Lower bounds from smaller clusters, for d π⁺ K⁻ μ⁻

Four point charges move in continuous three-dimensional space, with H = Σ pᵢ²/2mᵢ + Σᵢ<ⱼ qᵢqⱼ/rᵢⱼ and ħ = 1. Particles 1 to 4 are d, K⁻, π⁺, μ⁻, with charges +1, −1, +1, −1 and masses 17.75, 4.672, 1.321, 1 in muon masses, so that energies are in muonic hartree. Only Coulomb forces act, and nothing decays. E is the bottom of the spectrum, at zero total momentum. Labels such as 12 name groups of particles. Bound E by splitting H.

Bounds are rounded outwards (lower ones down, upper ones up), with the hydrogen molecules' inverse masses and each ν in the sums over pairs rounded down. Gaps, and percentages of them, come from the printed numbers.

If H is split into pieces, E is at least the sum of their ground energies. An attraction −g/r with kinetic energy νk²/2, where the momentum k is conjugate to the separation, has the ground energy −g²/(2ν). An isolated pair has ν = 1/mᵢ + 1/mⱼ:
attracting pairs | g | ν | energy alone
12 | 1 | 1/17.75 + 1/4.672 | −1.849
14 | 1 | 1/17.75 + 1 | −0.4733
23 | 1 | 1/4.672 + 1/1.321 | −0.5149
34 | 1 | 1/1.321 + 1 | −0.2846

Drop the repulsions (13, 24) and divide each particle's kinetic energy equally among its attractions. Rounded down, the pairs get ν₁₂ = 0.1351; ν₁₄ = 0.5281; ν₂₃ = 0.4855; ν₃₄ = 0.8785, so E ≥ −½[1/0.1351 + 1/0.5281 + 1/0.4855 + 1/0.8785] ≥ −6.2468. Better, particle 1 gives all to 12; 2 gives all to 12; 3 gives 0.77 to 23 and 0.23 to 34; 4 gives 0.59 to 14 and 0.41 to 34. Then ν₁₂ = 0.2703; ν₁₄ = 0.59; ν₂₃ = 0.5828; ν₃₄ = 0.5841, and E ≥ −½[1/0.2703 + 1/0.59 + 1/0.5828 + 1/0.5841] ≥ −4.4112.

At zero total momentum p₁ can be eliminated, and any combination Σcₙpₙ with cⱼ − cᵢ = 1 (and c₁ = 0) is conjugate to the separation of i and j. A semidefinite program picks
k₁₂ = p₂ + 0.389p₃ + 0.211p₄, ν₁₂ = 0.263
k₁₄ = 0.027p₂ + 0.187p₃ + p₄, ν₁₄ = 0.741
k₂₃ = −0.09p₂ + 0.91p₃ + 0.186p₄, ν₂₃ = 0.688
k₃₄ = −0.015p₂ − 0.443p₃ + 0.557p₄, ν₃₄ = 0.895
To three decimals, Σνk² is 0.269p₂² + 0.811p₃² + 1.054p₄² + 0.111p₂·p₃ + 0.113p₂·p₄ + 0.112p₃·p₄, and twice the kinetic energy is 0.27p₂² + 0.813p₃² + 1.056p₄² + 0.113p₂·p₃ + 0.113p₂·p₄ + 0.113p₃·p₄. Unrounded, the latter minus the former is positive semidefinite. So E ≥ −½[1/0.263 + 1/0.741 + 1/0.688 + 1/0.895] ≥ −3.8614.

A triple can also keep part of a repulsion. Each takes a positive part of the kinetic form, which fixes its three ν (rounded here, with their shares of the isolated values; the rest of each is spent in triples that lack that pair). Its energy is at least inf (hφ)/φ for its Hamiltonian h and any φ > 0 (Barta). Here log φ is a polynomial of 255 terms in compactified distances, and Bernstein expansions verify the infimum. With optimized shares:
124: potential −0.51/r₁₂ − 0.87/r₁₄ + 0.85/r₂₄, with ν₁₂ = 0.1374 (51%), ν₁₄ = 0.3998 (38%), ν₂₄ = 0.2425 (20%). Its pair 12 alone would have −0.9465, and the triple is above −0.95240.
123: potential −0.49/r₁₂ − 0.86/r₂₃ + 0.86/r₁₃, with ν₁₂ = 0.1330 (49%), ν₂₃ = 0.4096 (42%), ν₁₃ = 0.1115 (14%). Its pair 12 alone would have −0.9026, and the triple is above −0.91014.
234: potential −0.14/r₂₃ − 0.5/r₃₄ + 0.15/r₂₄, with ν₂₃ = 0.3100 (32%), ν₃₄ = 0.8667 (49%), ν₂₄ = 0.1775 (15%). Its pair 34 alone would have −0.1442, and the triple is above −0.14516.
134: potential −0.13/r₁₄ − 0.5/r₃₄ + 0.14/r₁₃, with ν₁₄ = 0.3782 (36%), ν₃₄ = 0.8772 (50%), ν₁₃ = 0.1034 (13%). Its pair 34 alone would have −0.1425, and the triple is above −0.14403.
So E ≥ −0.95240 − 0.91014 − 0.14516 − 0.14403 ≥ −2.1518.

Alternatively, keep all six forces. At each distance R of its nuclei, a hydrogen molecule's electrons lie above the clamped curve W(R), which includes 1/R and is bounded below separately. Let −ε(s) be the resulting lower bound on the nuclear motion sk²/2 + W, so that ε(0) = 1.1746. Let 2 and 4 play the molecule's electrons, with an inverse mass of at least a = 0.214, and keep only the relative motion of 1 and 3, whose inverse masses, rounded down, add up to ν = 0.81333. Scaling gives s = ν/a ≥ 3.8, and E ≥ −ε/a = −1.0118/0.214 ≥ −4.7281. Better, give a share θ of the whole potential to this molecule, with a = 0.214, and the rest to a second, of opposite charges, in which 1 and 3 play the electrons, with inverse mass b = 0.05633. What is left lets the nuclei vibrate with s = (0.81333 − 2b)/a ≥ 3.2 and (1.214 − 2a)/b ≥ 13. So E ≥ −1.0118θ²/a − 1.0118(1 − θ)²/b, whose maximum, near θ = 0.792, is at least −3.7429. The value ε = 1.0118 isn't set by the well, but is all that is proved about W beyond R = 170.

From above, the separately calculated fragments 12 + 34 give E ≤ −2.1338, which 200 correlated Gaussians don't improve. Relative to that energy:
pieces | E ≥ | gap | seconds
pairs, equal shares | −6.2468 | 193% | –
pairs, tuned shares | −4.4112 | 107% | –
pairs, mixed momenta | −3.8614 | 81% | 0.02
triples | −2.1518 | 0.84% | 85
one hydrogen molecule | −4.7281 | 122% | –
two hydrogen molecules | −3.7429 | 75% | –
Thus −2.1518 ≤ E ≤ −2.1338, from the row for triples. Triples close 99% of the gap that pairs leave.

The rest is uncertified. The triples' own trial energies add up to −2.1365, so up to about 85% of their gap comes from bounding them, and the rest from the splitting. With the repulsions dropped, the best triples would give about −3.78. The last column is the loss, relative to |E|, of the best splitting without that triple and its copies.
triple | loss without it
124 | 17%
123 | 21%
234 | 0.99%
134 | 0.73%